Handy–Bessis bounds for the potential −3r + r² (two dimensions, ℓ = 2)

A particle in two dimensions has H = ½p² + V(r), with V = −3r + r² and ħ = m = 1. Its angular momentum is ℓ = 2. Bound the lowest level of this sector, E₀.

Bounds, including derived ones, are rounded outwards (lower ones down, upper ones up). Widths and widening factors come from the printed numbers, and keep two significant digits.

The reduced radial function u obeys −0.5u″ + Uu = Eu, with U = 1.875r⁻² − 3r + r², and vanishes at the origin like r^(5/2). The lowest state has no node, so μₜ = ∫rᵗ Gu dr, with G = r^(5/2), are the moments of a positive measure. For a test function Gh, (H − E)Gh = GR with
  R = −0.5h″ − 2.5r⁻¹h′ + (r² − 3r − E)h.
At E = E₀, ∫GRu dr = 0. Taking h = rᵗ gives
  μₜ₊₂ − 3μₜ₊₁ − Eμₜ − 0.5t(t + 4)μₜ₋₂ = 0
With μ₀ = 1, in terms of E, μ₁ and μ₋₁,
  μ₂ = E + 3μ₁
  μ₃ = 3E + 9μ₁ + Eμ₁ + 2.5μ₋₁
  μ₄ = 6 + 9E + E² + 27μ₁ + 6Eμ₁ + 7.5μ₋₁
  μ₅ = 18 + 27E + 6E² + 91.5μ₁ + 27Eμ₁ + E²μ₁ + 22.5μ₋₁ + 2.5Eμ₋₁

Their Hankel matrix must be positive, also when weighted by r⁻¹. For instance,
  μ₂ − μ₁² = E + 3μ₁ − μ₁² ≥ 0
  μ₁μ₃ − μ₂² = −E² − 3Eμ₁ + Eμ₁² + 2.5μ₁μ₋₁ ≥ 0
Where that fails, some h has R > 0, which the integral above forbids at E₀. At E = −1.2,
  h = r² − 7r + 13
  h′ = 2r − 7
  h″ = 2
  R = r⁴ − 10r³ + 35.2r² − 47.4r + 9.6 + 17.5r⁻¹
R is positive for r > 0, with minimum 0.23 at r ≈ 1.79. As h > 0 too, the local energy E + R/h exceeds E, and E₀ > −1.2 (Barta).
At E = 0,
  h = r⁴ − 10r³ + 31.5r² − 23r − 25.2
  h′ = 4r³ − 30r² + 63r − 23
  h″ = 12r² − 60r + 63
  R = r⁶ − 13r⁵ + 61.5r⁴ − 117.5r³ + 27.8r² + 180.6r − 189 + 57.5r⁻¹
R is positive for r > 0, with minimum 0.16 at r ≈ 2.60. Here h changes sign at r ≈ 2.93. Kept only where h < 0, so that hR < 0, the test function is a trial state of energy below E, so E₀ < 0.
The table has the best bounds found as more moments are used, each with an exactly checked h. Diagonalization guides the search for E. The interval's width is relative to the first excitation energy in this sector, E₁ − E₀ ≈ 1.89.

moments up to | matrix size | E₀ | width | seconds
r² | 2 | ≥ −2.26 | — | 0.05
r⁴ | 3 | ≥ −1.01 | — | 0.05
r⁶ | 4 | [−0.95, −0.16] | 0.42 | 0.07
r⁸ | 5 | [−0.77, −0.55] | 0.12 | 0.07
r¹⁰ | 6 | [−0.671, −0.625] | 0.024 | 0.1
r¹² | 7 | [−0.668, −0.6551] | 0.0068 | 0.1
r¹⁴ | 8 | [−0.6584, −0.6553] | 0.0016 | 0.1
r¹⁶ | 9 | [−0.65787, −0.65720] | 3.5×10⁻⁴ | 0.2
r²⁰ | 11 | [−0.6575291, −0.657504] | 1.3×10⁻⁵ | 0.3
r²⁴ | 13 | [−0.65752496, −0.6575238] | 6.1×10⁻⁷ | 0.3
r²⁸ | 15 | [−0.65752453, −0.65752449] | 2.1×10⁻⁸ | 0.4

With moments up to r¹⁰: leaving out the matrix weighted by r⁻¹ widens the interval to [−0.76, 14.34], by a factor of 330, partly because the search misses an excluded range of E nearer E₀. Any positive factor may multiply both the measure and the test function, which changes the recursion. With moments up to r¹⁰, and factors scaled to the diagonalized state's size:

factor | E₀ | width
exp(−0.6r) | [−0.684, −0.650] | 0.018
exp(−1.6r) | [−0.6617, −0.639] | 0.012
exp(−4r) | [−0.682, −0.644] | 0.020
exp(−0.15r²) | [−0.665, −0.6562] | 0.0047
exp(−0.4r²) | [−0.65766, −0.65744] | 1.2×10⁻⁴
exp(−r²) | ≤ −0.622 | —

With the factor exp(−0.4r²),
  R = −0.5h″ + (0.8r − 2.5r⁻¹)h′ + (0.68r² − 3r + 2.4 − E)h
  0.68μₜ₊₂ − 3μₜ₊₁ + [0.8(t + 3) − E]μₜ − 0.5t(t + 4)μₜ₋₂ = 0
At E = −0.675,
  h = r⁴ − 10.6r³ + 32r² − 24r + 39.5
  h′ = 4r³ − 31.8r² + 64r − 24
  h″ = 12r² − 63.6r + 64
  R = 0.68r⁶ − 10.208r⁵ + 59.835r⁴ − 170.355r³ + 232.46r² − 100.2r − 70.5375 + 60r⁻¹
R is positive for r > 0, with minimum 0.14 at r ≈ 2.23. Also h > 0, so E₀ > −0.675.
At E = −0.634,
  h = r⁴ + 60r³ − 200r² − 130r − 500
  h′ = 4r³ + 180r² − 400r − 130
  h″ = 12r² + 360r − 400
  R = 0.68r⁶ + 37.8r⁵ − 309.766r⁴ + 837.64r³ − 892.8r² + 371.58r − 317 + 325r⁻¹
R is positive for r > 0, with minimum 1.7 at r ≈ 1.47. Here h changes sign at r ≈ 4.08, so E₀ < −0.634.

moments up to | E₀ with this factor | width | seconds
r² | ≥ −0.91 | — | 0.04
r⁴ | [−0.87, −0.54] | 0.17 | 0.07
r⁶ | [−0.670, −0.641] | 0.015 | 0.06
r⁸ | [−0.6594, −0.6558] | 0.0019 | 0.06
r¹⁰ | [−0.65766, −0.65744] | 1.2×10⁻⁴ | 0.09
r¹² | [−0.657537, −0.657509] | 1.5×10⁻⁵ | 0.1
r¹⁴ | [−0.6575252, −0.65752415] | 5.6×10⁻⁷ | 0.1
r¹⁶ | [−0.65752459, −0.65752438] | 1.1×10⁻⁷ | 0.2

Together, these bounds put E₀ in [−0.65752453, −0.65752449]. E₀ is concave in the coefficient of r in V, with slope ⟨r⟩. The same method gives E₀ ≥ −0.853653 at −3.1 and E₀ ≥ −0.4641332 at −2.9. The chords to E₀ ≤ −0.65752449 at −3 put ⟨r⟩ in [1.933, 1.962], and diagonalization gives 1.947.

Perturbation theory about the Coulomb potential −4/r, whose lowest state is r^(5/2) exp(−1.6r), multiplies that state by 1 + h₁ + h₂ + …, with
  h₁ = (6144r + 975r² − 800r³)/3840
  h₂ = (2519395479r² + 652255200r³ − 499905600r⁴ − 53760000r⁵ + 40960000r⁶)/1887436800
Its partial sums, of the terms as rounded, compare with the best bounds on E₀ as follows.

order | energy term | sum | (sum − nearer bound)/(E₁ − E₀)
0 and 1 | −779/3200 ≈ −0.243 | −0.243 | 0.22
2 | ≈ −1.609 | −1.852 | −0.63
3 | ≈ 15.087 | 13.235 | 7.4
4 | ≈ −294.827 | −281.592 | −150

Let E* be the lowest level for ℓ = 3. With test functions r^(7/2) exp(−0.4r²) h,
  R = −0.5h″ + (0.8r − 3.5r⁻¹)h′ + (0.68r² − 3r + 3.2 − E)h
  0.68μₜ₊₂ − 3μₜ₊₁ + [0.8(t + 4) − E]μₜ − 0.5t(t + 6)μₜ₋₂ = 0
  μ₂ = (−80 + 25E + 75μ₁)/17
  μ₃ = (−12000 + 3750E + 7850μ₁ + 850Eμ₁ + 2975μ₋₁)/578
  μ₄ = (−458000 + 111250E + 21250E² + 282750μ₁ + 127500Eμ₁ + 223125μ₋₁)/9826
At E = 0.072,
  h = r⁴ − 9.8r³ + 27r² − 19.2r + 39.8
  h′ = 4r³ − 29.4r² + 54r − 19.2
  h″ = 12r² − 58.8r + 54
  R = 0.68r⁶ − 9.664r⁵ + 54.088r⁴ − 148.2304r³ + 192.32r² − 62.5176r − 91.5056 + 67.2r⁻¹
R is positive for r > 0, with minimum 0.028 at r ≈ 2.37. Also h > 0, so E* > 0.072.
At E = 0.14,
  h = r² − 4.5r + 0.4
  h′ = 2r − 4.5
  h″ = 2
  R = 0.68r⁴ − 6.06r³ + 18.432r² − 18.57r − 6.776 + 15.75r⁻¹
R is positive for r > 0, with minimum 0.062 at r ≈ 1.84. Here h changes sign at r ≈ 0.0907 and 4.41, so E* < 0.14.
Moments up to r¹⁶ put E* in [0.07746025, 0.07746034], and E* − E₀ in [0.73498474, 0.73498487].